A moment hierarchy for spins 1 on a ring of 5 linked tetrahedra

All 20 sites have spin s = 1. H = Σ J Sᵢ·Sⱼ over 35 bonds:
J = 1 on the path 1–2–…–20, 1–3, 1–4, 1–20, 2–4, 5–7, 5–8, 6–8, 9–11, 9–12, 10–12, 13–15, 13–16, 14–16, 17–19, 17–20, 18–20
It has 3.5×10⁹ states and 320 site symmetries. Enclose its ground-state energy E₀.

Bounds are rounded outwards (lower ones down, upper ones up). Gaps and percentages come from the printed bounds.

Luttinger–Tisza. As a matrix, J + diag(μ) ⪰ 0 for μ = 2 on {1,4,5,8,9,12,13,16,17,20} and 1 on {2,3,6,7,10,11,14,15,18,19}. Then H + ½Σ μSᵢ² is a sum of squares, and E₀ ≥ −½Σ μ s(s+1) = −½(10×2×2 + 10×1×2) ≥ −30.000. With s² instead, unentangled states have ⟨H⟩ ≥ −15.000.

Or split H into solvable pieces and their symmetry images, and add up the minima. S(A) sums the spins on the sites A:
  0.5 S(1,2,3,4)² ≥ 0; likewise S(5,6,7,8)², S(9,10,11,12)², S(13,14,15,16)² and S(17,18,19,20)²
  S₁·S₂₀ ≥ −1×(1 + 1) = −2; likewise S₄·S₅, S₈·S₉, S₁₂·S₁₃ and S₁₆·S₁₇
Subtract the squares' s(s+1) terms, 10×2 = 20. So E₀ ≥ −5×2 − 20 = −30.

Singlets on 1–4, 2–3, 5–8, 6–7, 9–12, 10–11, 13–16, 14–15, 17–19, 18–20 give E₀ ≤ −10×2 = −20.

Matrix-product states of spin 0 keeping 10, 30 and 100 multiplets (2 s) certify E₀ ≤ −24.017, −24.093 and −24.094. From below, minimize ⟨H⟩ over moments that obey ⟨O†O⟩ ≥ 0 for O in a growing span of operators, and two commutator conditions that any ground state meets. Quadratics are Sᵢ·Sⱼ, Sᵢ×Sⱼ and the symmetric traceless tensors SᵢᵃSⱼᵇ (also with i = j). Gaps are relative to the best trial energy, −24.094:
  the identity and the 20 spins, which is Luttinger–Tisza with the best μ (15 moments, <0.1 s): E₀ ≥ −30.000, gap 25%
  + quadratics on the 35 bonds (151 moments, 0.1 s): E₀ ≥ −24.652, gap 2.3%
  + quadratics on 65 pairs within distance 2 (330 moments, 0.3 s): E₀ ≥ −24.449, gap 1.5%
  + quadratics on all 190 pairs (727 moments, 1 s): E₀ ≥ −24.386, gap 1.2%
  + ⟨[H, Sᵢ·Sⱼ×Sₖ]⟩ = 0 (727 moments, 1 s): E₀ ≥ −24.361, gap 1.1%
  + ⟨[O†, [H, O]]⟩ ≥ 0 (727 moments, 4 s): E₀ ≥ −24.287, gap 0.80%
  + Sᵢ(Sⱼ·Sₖ) and Sᵢ·Sⱼ×Sₖ on connected sites (1674 moments, 7 s): E₀ ≥ −24.132, gap 0.16%
So −1.2066 ≤ E₀/20 ≤ −1.2047. Entanglement gains at least −15 + 24.094 = 9.094, and the enclosure's width, 0.038, is 0.42% of that.

The quadratics gain 5.614 in reaching −24.386. That bound falls to −24.531 (3% of the gain lost) without Sᵢ·Sⱼ, falls to −27.426 (54% of the gain lost) without Sᵢ×Sⱼ and falls to −24.399 (under 1% of the gain lost) without the tensors.

Uncertified mean ⟨Sᵢ·Sⱼ⟩ in the last relaxation (trial state in brackets), for 115 of the 190 pairs:
  distance 1: −0.027 (0.000) on 20 pairs like 1–2, −1.355 (−1.409) on 5 pairs like 1–4, −1.413 (−1.409) on 5 pairs like 1–20, −1.950 (−2.000) on 5 pairs like 2–3
  distance 2: 0.758 (0.792) on 10 pairs like 1–5, 0.015 (0.000) on 20 pairs like 1–18
  distance 3: −0.006 (0.000) on 20 pairs like 1–6
  distance 4: 0.511 (0.554) on 10 pairs like 1–9
  distance 5: −0.0001 (0.000) on 20 pairs like 1–10
The pieces' gap of 25% arises as the trial state's unrounded correlations give 0.5 S(1,2,3,4)² ≈ 0.59 against 0 and S₁·S₂₀ ≈ −1.41 against −2.

With ⟨H⟩ at most the trial energy, quadratics and commutators certify that in any ground state ⟨Sᵢ·Sⱼ⟩, averaged over the 20 pairs like 1–2, is in [−1.016, 0.001], which leaves its sign open. Likewise S(S+1) ≤ 2.1, so the total spin is at most 1.